A ladder of bounds on the lowest ¹A₁, ³A₁ and ³B₂ levels of LiHeH₂⁵⁺ (triangle with a long tail, R = 1.25 bohr)

Two electrons move in the continuum around fixed nuclei: H(1), H(2) and He form an equilateral triangle of side R, and Li is a distance 2R beyond He, on the line from the triangle's centre, where R = 1.25. In atomic units Ĥ = h₁ + h₂ + 1/r₁₂, with h = −∇²/2 − 1/r_H(1) − 1/r_H(2) − 2/r_He − 3/r_Li. Energies omit the nuclear repulsion, 1/1.25 + 2·2/1.25 + 6/2.5 + 2·3/3.637 ≈ 8.050. The point group is C2v, with H(1) at (0, 0.63, −1.84), H(2) at (0, −0.63, −1.84), He at (0, 0, −0.76) and Li at (0, 0, 1.74). In each of the sectors ¹A₁ (totally symmetric), ³A₁ and ³B₂ (transforming like y), the levels are E₀ ≤ E₁ ≤ …, with each multiplet counted once. Enclose E₀.

Bounds are rounded outwards (lower ones and ρ down, upper ones up). Percentage gaps come from the printed numbers.

The simplest bound unites the centres. With the hydrogen-like g_A = −∇²/2 − 7/r_A, h = (1/7)g_H(1) + (1/7)g_H(2) + (2/7)g_He + (3/7)g_Li, so dropping the repulsion and filling each g's shells gives at least −49 for singlets (1s²) and −30.625 for triplets (1s 2s). The states of h below −1.29 are counted by the eigenvalues above 1 of its Birman–Schwinger kernel. Expanding that in 1540 Sturmians, with a bound on the rest, shows that eigenvalue number 23 is at most 0.992, so there are only 22: 10×a₁ + 5×b₂ + 5×b₁ + 2×a₂. Gaussian orbitals |i⟩ approximate those, and 4×a₁ + 3×b₂ + 2×b₁ more allow for correlation. Bounds on their residuals prove h ≥ Σ eᵢ|i⟩⟨i| − 1.29(1 − P), where P projects on all 31. These are the main ones used below, with their radius about the centre of charge, their mean inverse distance from each kind of centre (which shows where they sit) and their e:

orbital | √⟨r²⟩ | ⟨1/r_H(1)⟩ | ⟨1/r_He⟩ | ⟨1/r_Li⟩ | e
1a₁ | 1.80 | 0.28 | 0.41 | 3.00 | −5.880
2a₁ | 1.23 | 0.88 | 2.00 | 0.39 | −4.836
3a₁ | 1.83 | 0.95 | 0.88 | 0.45 | −3.210
1b₂ | 1.89 | 0.79 | 0.77 | 0.37 | −2.812
4a₁ | 1.9 | 0.55 | 0.88 | 0.65 | −2.622
2b₂ | 2.2 | 0.44 | 0.46 | 0.71 | −2.407
3b₂ | 2.5 | 0.54 | 0.51 | 0.49 | −1.797

¹A₁ has 14·15/2 (a₁⊗a₁) + 8·9/2 (b₂⊗b₂) + 7·8/2 (b₁⊗b₁) + 2·3/2 (a₂⊗a₂) = 172 configurations. ³A₁ has 14·13/2 (a₁⊗a₁) + 8·7/2 (b₂⊗b₂) + 7·6/2 (b₁⊗b₁) + 2·1/2 (a₂⊗a₂) = 141 configurations. ³B₂ has 14·8 (a₁⊗b₂) + 7·2 (b₁⊗a₂) = 126 configurations. Without repulsion a configuration has its bare energy, the sum of its e. A state with an electron outside P is only known to lie above −5.880 − 1.29 = −7.170, a ceiling on every bound from these orbitals. Bazley's projection restores part of the repulsion: by Cauchy–Schwarz, 1/r₁₂ is at least the operator that is (Q r₁₂ Q)⁻¹ on a set Q of configurations and 0 elsewhere, so that replacement lowers every level.

Alone in Q, a configuration is lifted by 1/⟨r₁₂⟩, which is less than its true ⟨1/r₁₂⟩, while the others stay at their bare energies. The lowest few are:

sector | configuration | bare | ⟨r₁₂⟩ | bare + 1/⟨r₁₂⟩ | ⟨1/r₁₂⟩
¹A₁ | (1a₁)² | −5.880 − 5.880 = −11.760 | 0.7325 | −10.39 | 1.87
¹A₁ | 1a₁ 2a₁ | −5.880 − 4.836 = −10.716 | 2.728 | −10.35 | 0.394
¹A₁ | (2a₁)² | −4.836 − 4.836 = −9.672 | 1.059 | −8.73 | 1.27
¹A₁ | 1a₁ 3a₁ | −5.880 − 3.210 = −9.090 | 2.963 | −8.75 | 0.450
³A₁ | 1a₁ 2a₁ | −5.880 − 4.836 = −10.716 | 2.737 | −10.35 | 0.386
³A₁ | 1a₁ 3a₁ | −5.880 − 3.210 = −9.090 | 2.988 | −8.76 | 0.411
³A₁ | 1a₁ 4a₁ | −5.880 − 2.622 = −8.502 | 2.441 | −8.09 | 0.540
³A₁ | 2a₁ 3a₁ | −4.836 − 3.210 = −8.046 | 1.751 | −7.47 | 0.666
³B₂ | 1a₁ 1b₂ | −5.880 − 2.812 = −8.692 | 3.042 | −8.36 | 0.368
³B₂ | 1a₁ 2b₂ | −5.880 − 2.407 = −8.287 | 2.036 | −7.80 | 0.641
³B₂ | 1a₁ 3b₂ | −5.880 − 1.797 = −7.677 | 2.815 | −7.32 | 0.462
³B₂ | 2a₁ 1b₂ | −4.836 − 2.812 = −7.648 | 1.817 | −7.10 | 0.646

With Q made of all configurations of the lowest orbitals (30 s in all), each sector's first two levels are bounded as follows:

orbitals | size of Q in ¹A₁ | E₀ ≥ | E₁ ≥ | size of Q in ³A₁ | E₀ ≥ | E₁ ≥ | size of Q in ³B₂ | E₀ ≥ | E₁ ≥
1 | 1 | −10.716 | −10.395 | 0 | −10.716 | −9.090 | 0 | −8.692 | −8.287
2 | 3 | −10.417 | −10.322 | 1 | −10.351 | −9.090 | 0 | −8.692 | −8.287
3 | 6 | −10.416 | −10.307 | 3 | −10.342 | −8.744 | 0 | −8.692 | −8.287
4 | 7 | −10.416 | −10.307 | 3 | −10.342 | −8.744 | 3 | −8.363 | −8.287
6 | 12 | −10.407 | −10.300 | 6 | −10.341 | −8.732 | 4 | −8.363 | −8.287
9 | 21 | −10.394 | −10.293 | 12 | −10.339 | −8.729 | 10 | −8.359 | −7.744
13 | 38 | −10.388 | −10.284 | 25 | −10.339 | −8.726 | 23 | −8.356 | −7.738
22 | 88 | −10.386 | −10.280 | 66 | −10.338 | −8.723 | 60 | −8.354 | −7.726
26 | 124 | −10.364 | −10.243 | 98 | −10.336 | −8.720 | 94 | −8.351 | −7.720
31 | 172 | −10.355 | −10.176 | 141 | −10.336 | −8.718 | 126 | −8.351 | −7.711

For a normalized ψ of K symmetrized correlated Gaussians, λ = ⟨Ĥ⟩ is an upper bound and r = (Ĥ − λ)ψ is the residual. If λ < ρ ≤ E₁, then (Ĥ − E₀)(Ĥ − ρ) ≥ 0, which gives Temple's E₀ ≥ λ − ‖r‖²/(ρ − λ). Even with half its kinetic energy, h is certified to stay above −12.9. So with T the electrons' kinetic energy and any s > 0, Ĥ + c ≥ (T + s)/2 for c = 25.8 + s/2. Dividing the product by Ĥ + c discounts the residual's short wavelengths, and gives the weighted bound E₀ ≥ λ − μ(ρ + c)/(ρ − λ) for a certified μ ≥ 2⟨r|(T + s)⁻¹|r⟩. Both norms are rounded up far enough to cover the rounding of λ.

¹A₁ has ρ = −10.176, s = 5 and c = 28.3:

K | λ | ‖r‖² | μ | Temple's bound | weighted bound | seconds
4 | −10.179 | 21.1 | 0.202 | −7043.6 | −1230.529 | 0.3
8 | −10.270 | 14.2 | 0.0633 | −161.4 | −22.475 | 0.6
16 | −10.299 | 9.83 | 0.0256 | −90.3 | −14.072 | 1.2
32 | −10.310 | 4.25 | 0.00408 | −42.1 | −10.862 | 2.9
64 | −10.3118 | 1.81 | 0.000421 | −23.7 | −10.3680 | 8.8
128 | −10.31200 | 0.766 | 3.68×10⁻⁵ | −15.95 | −10.31691 | 27
256 | −10.312020 | 0.269 | 4.12×10⁻⁶ | −12.29 | −10.312569 | 95

In the last row ρ − λ = 0.136020, so the weighted bound subtracts 4.12×10⁻⁶·18.124/0.136020 ≤ 0.000549.

³A₁ has ρ = −8.718, s = 5 and c = 28.3:

K | λ | ‖r‖² | μ | Temple's bound | weighted bound | seconds
4 | −10.177 | 21.1 | 0.201 | −24.7 | −12.875 | 0.3
8 | −10.268 | 14.2 | 0.0621 | −19.43 | −11.053 | 0.6
16 | −10.294 | 8.57 | 0.0135 | −15.74 | −10.462 | 1.2
32 | −10.3002 | 3.53 | 0.00159 | −12.54 | −10.3199 | 2.9
64 | −10.30088 | 1.38 | 0.000151 | −11.173 | −10.30275 | 8.2
128 | −10.300944 | 0.522 | 1.37×10⁻⁵ | −10.631 | −10.301114 | 27
256 | −10.3009494 | 0.257 | 2.13×10⁻⁶ | −10.464 | −10.3009758 | 96

In the last row ρ − λ = 1.5829494, so the weighted bound subtracts 2.13×10⁻⁶·19.582/1.5829494 ≤ 0.0000264.

³B₂ has ρ = −7.711, s = 10 and c = 30.8:

K | λ | ‖r‖² | μ | Temple's bound | weighted bound | seconds
4 | −8.230 | 16.9 | 0.108 | −40.8 | −13.035 | 0.4
8 | −8.293 | 11.4 | 0.0348 | −27.9 | −9.674 | 0.8
16 | −8.313 | 6.42 | 0.00945 | −19.0 | −8.676 | 1.9
32 | −8.3185 | 2.79 | 0.00153 | −12.92 | −8.3767 | 3.6
64 | −8.31930 | 1.08 | 0.000209 | −10.10 | −8.32724 | 9.3
128 | −8.31939 | 0.631 | 2.98×10⁻⁵ | −9.36 | −8.32053 | 27
256 | −8.319403 | 0.262 | 7.41×10⁻⁶ | −8.751 | −8.319685 | 94

In the last row ρ − λ = 0.608403, so the weighted bound subtracts 7.41×10⁻⁶·23.089/0.608403 ≤ 0.000282.

Here are the lower bounds together. In brackets is each one's gap to the best upper bound, relative to the ionization energy (the ion's ground energy, from a separate trial function, less this level's upper bound: −5.857 + 10.312 = 4.455 for ¹A₁, −5.857 + 10.300 = 4.443 for ³A₁, −5.857 + 8.319 = 2.462 for ³B₂).

method | ¹A₁ | ³A₁ | ³B₂
united centres | −49 (868%) | −30.625 (457%) | −30.625 (906%)
bare | −11.760 (33%) | −10.716 (9.3%) | −8.692 (15%)
Bazley, one configuration | −10.716 (9.1%) | −10.351 (1.1%) | −8.364 (1.8%)
Bazley, 31 orbitals | −10.355 (0.96%) | −10.336 (0.79%) | −8.351 (1.3%)
Temple | −12.29 (44%) | −10.464 (3.7%) | −8.751 (18%)
weighted | −10.312569 (0.012%) | −10.3009758 (0.00059%) | −8.319685 (0.011%)
E₀ ∈ | [−10.312569, −10.312020] | [−10.3009758, −10.3009494] | [−8.319685, −8.319403]

³A₁ − ¹A₁ is in [0.0110442, 0.0116196], and the first row whose bound on ³A₁ proves that order is "weighted". ³B₂ − ¹A₁ is in [1.992335, 1.993166], and the first row whose bound on ³B₂ proves that order is "bare". Adding at least 8.049 for the centres puts ¹A₁ above −2.264, at least 4.958 above separated ground-state Li⁺ + He²⁺ + H⁺ + H⁺ (at most −(3 − 5/16)² ≤ −7.222, by a screened 1s² trial function). Adding at least 8.049 for the centres puts ³A₁ above −2.252, at least 4.248 above separated ground-state Li²⁺ + He⁺ + H⁺ + H⁺ (−9/2 − 2 = −6.5). The lowest triplet is ³A₁, as the same methods give ³B₂ ≥ −8.319685, ³B₁ ≥ −8.134 and ³A₂ ≥ −7.313. The last trial functions have these means, which are not bounds (Σ runs over the electrons, and equivalent centres are averaged):

state | kinetic energy | r₁₂ | 1/r₁₂ | Σ1/r_H(1) | Σ1/r_He | Σ1/r_Li
¹A₁ | 6.499 | 2.71 | 0.416 | 1.157 | 2.318 | 3.426
³A₁ | 6.556 | 2.79 | 0.378 | 1.184 | 2.374 | 3.373
³B₂ | 5.947 | 3.28 | 0.327 | 1.142 | 1.178 | 3.317